The order of levels in a linear-plus-quadratic potential in three dimensions

(a) A particle in three dimensions has H = −∇² + V with V = 2r² + 2r (ħ²/2m = 1). Let E(n, ℓ) be the level with n radial nodes and angular momentum ℓ ≥ 0. Place E(1, 0) among the nodeless levels E(0, ℓ).
(b) Place E(1, 1) among the nodeless levels E(0, ℓ). The rest is as in (a).

Bounds are rounded outwards (lower ones down, upper ones up). Percentages come from the rounded numbers as printed.

(a) Sector ℓ = 0. Here ∇²ψ = ψ″ + 2ψ′/r, with weight r². Let ξ = P exp(−∫W dr) have one node. States that vanish at ξ's node form a subspace of codimension one, on which Barta's argument works on each side, so E(1, 0) ≥ inf U with U = Hξ/ξ = V + div W − W² + (2WP′ − ∇²P)/P and div W = W′ + 2W/r. W is chosen to cancel the pole, and primes mean d/dr. Take P = r − 13/15 and W = 225r/169. Then
  2WP′ − ∇²P = 450r/169 − 2/r = (450/169 + 30/(13r))(r − 13/15)
  V + div W − W² = 6497r²/28561 + 2r + 675/169
  U = 6497r²/28561 + 2r + 1125/169 + 30/(13r)
  r(U − 11) = 6497r³/28561 + 2r² − 734r/169 + 30/13 = (r − 1)²(6497r/28561 + 30/13) + 4206r²/28561 + 1277r/28561 ≥ 0
so E(1, 0) ≥ 11.

Take φ = r^(3/2) e^(−3r) and the orthogonal χ = (r − 1)φ. Matrix elements are taken as (g, Hh) = ∫(g′h′ + Vgh). Averaging over the normalized φ², ⟨rⁿ⁺¹⟩/⟨rⁿ⟩ = (n + 6)/6, so ⟨1/r²⟩ = 9/5, ⟨1/r⟩ = 6/5, ⟨r⟩ = 1, ⟨r²⟩ = 7/6, ⟨r³⟩ = 14/9 and ⟨r⁴⟩ = 7/3. Then
  (φ, Hφ) = ⟨2r² + 2r + 9 − 9/r + 9/(4r²)⟩ = 7/3 + 2 + 9 − 54/5 + 81/20 = 79/12
  (φ, Hχ) = ⟨2r³ + 7r − 21 + 51/(4r) − 9/(4r²)⟩ = 28/9 + 7 − 21 + 153/10 − 81/20 = 13/36
  (χ, Hχ) = ⟨2r⁴ − 2r³ + 7r² − 31r + 157/4 − 33/(2r) + 9/(4r²)⟩ = 14/3 − 28/9 + 49/6 − 31 + 157/4 − 99/5 + 81/20 = 20/9
  ‖χ‖² = ⟨r² − 2r + 1⟩ = 7/6 − 2 + 1 = 1/6
The Ritz values solve (E − 79/12)(E − 40/3) = 169/216, so E(0, 0) ≤ 239/24 − √((27/8)² + 169/216) < 6.47 and E(1, 0) ≤ 239/24 + √((27/8)² + 169/216) < 13.45.

Sector ℓ = 1, where ψ = rf(r) times a harmonic and the weight is r⁴. The state f = e^(−a²r²/2) has ⟨rⁿ⁺²⟩/⟨rⁿ⟩ = (n + 5)/(2a²) and ⟨r⟩ = 8/(3√π·a), and kinetic energy 5a²/2. So ⟨H⟩ = 5a²/2 + 5/a² + 16/(3√π·a), which has a minimum near a = 1.29, and a = 4/3 gives E(0, 1) ≤ 40/9 + 45/16 + 4/√π = 1045/144 + 4/√π < 9.52.

Sector ℓ = 3, where ψ = r³f(r) times a harmonic and the weight is r⁸. Here H ≥ inf U with U = V + div W − W² and div W = W′ + 8W/r. For W = 3,
  div W = 24/r and W² = 9
  U = 2r² + 2r − 9 + 24/r
  r(U − 85/6) = 2r³ + 2r² − 139r/6 + 24 = 2r(r − 3/2)² + 8(r − 83/48)² + 23/288 ≥ 0
so E(0, 3) ≥ 85/6 > 14.16.

So E(0, 1) < E(1, 0) < E(0, 3), with 11.00 ≤ E(1, 0) ≤ 13.45, a width of 37% of its numerical height above E(0, 0). These bounds don't place E(0, 2). Numerically (uncertified), E(1, 0) ≈ 12.654, E(0, 0) ≈ 6.043, E(0, 1) ≈ 9.496, E(0, 2) ≈ 12.826 and E(0, 3) ≈ 16.086.

(b) Sector ℓ = 1. Writing ψ = rYf(r), with Y a spherical harmonic, makes f a radial function in 5 dimensions, with ∇²f = f″ + 4f′/r and weight r⁴. States that vanish at ξ's node form a subspace of codimension one, on which Barta's argument works on each side, so E(1, 1) ≥ inf U with U = Hξ/ξ = V + div W − W² + (2WP′ − ∇²P)/P and div W = W′ + 4W/r. Take P = r − 6/5 and W = 25r/18. Then
  2WP′ − ∇²P = 25r/9 − 4/r = (25/9 + 10/(3r))(r − 6/5)
  V + div W − W² = 23r²/324 + 2r + 125/18
  U = 23r²/324 + 2r + 175/18 + 10/(3r)
  r(U − 539/36) = 23r³/324 + 2r² − 21r/4 + 10/3 = (r − 1)²(23r/324 + 23/162) + 2(r − 34/27)² + 29/1458 ≥ 0
so E(1, 1) ≥ 539/36 > 14.97.

Take φ = r^(5/2) e^(−4r) and the orthogonal χ = (r − 5/4)φ. Averaging over the normalized φ², ⟨rⁿ⁺¹⟩/⟨rⁿ⟩ = (n + 10)/8, so ⟨1/r²⟩ = 8/9, ⟨1/r⟩ = 8/9, ⟨r⟩ = 5/4, ⟨r²⟩ = 55/32, ⟨r³⟩ = 165/64 and ⟨r⁴⟩ = 2145/512. Then
  (φ, Hφ) = ⟨2r² + 2r + 16 − 20/r + 25/(4r²)⟩ = 55/16 + 5/2 + 16 − 160/9 + 50/9 = 1399/144
  (φ, Hχ) = ⟨2r³ − r²/2 + 27r/2 − 44 + 135/(4r) − 125/(16r²)⟩ = 165/32 − 55/64 + 135/8 − 44 + 30 − 125/18 = 131/576
  (χ, Hχ) = ⟨2r⁴ − 3r³ + 113r²/8 − 519r/8 + 389/4 − 425/(8r) + 625/(64r²)⟩ = 2145/256 − 495/64 + 6215/256 − 2595/32 + 389/4 − 425/9 + 625/72 = 487/192
  ‖χ‖² = ⟨r² − 5r/2 + 25/16⟩ = 55/32 − 25/8 + 25/16 = 5/32
The Ritz values solve (E − 1399/144)(E − 487/30) = 17161/51840, so E(0, 1) ≤ 18683/1440 − √((4693/1440)² + 17161/51840) < 9.67 and E(1, 1) ≤ 18683/1440 + √((4693/1440)² + 17161/51840) < 16.29.

Sector ℓ = 2, where ψ = r²f(r) times a harmonic and the weight is r⁶. The state f = e^(−a²r²/2) has ⟨rⁿ⁺²⟩/⟨rⁿ⟩ = (n + 7)/(2a²) and ⟨r⟩ = 16/(5√π·a), and kinetic energy 7a²/2. So ⟨H⟩ = 7a²/2 + 7/a² + 32/(5√π·a), which has a minimum near a = 1.28, and a = 4/3 gives E(0, 2) ≤ 56/9 + 63/16 + 24/(5√π) < 12.87.

Sector ℓ = 4, where ψ = r⁴f(r) times a harmonic and the weight is r¹⁰. Here H ≥ inf U with U = V + div W − W² and div W = W′ + 10W/r. For W = 3,
  div W = 30/r and W² = 9
  U = 2r² + 2r − 9 + 30/r
  r(U − 53/3) = 2r³ + 2r² − 80r/3 + 30 = (r − 5/3)²(2r + 7/6) + (15/2)(r − 17/9)² ≥ 0
so E(0, 4) ≥ 53/3 > 17.66.

So E(0, 2) < E(1, 1) < E(0, 4), with 14.97 ≤ E(1, 1) ≤ 16.29, a width of 21% of its numerical height above E(0, 1). These bounds don't place E(0, 3). Numerically (uncertified), E(1, 1) ≈ 15.918, E(0, 1) ≈ 9.496, E(0, 2) ≈ 12.826, E(0, 3) ≈ 16.086 and E(0, 4) ≈ 19.298.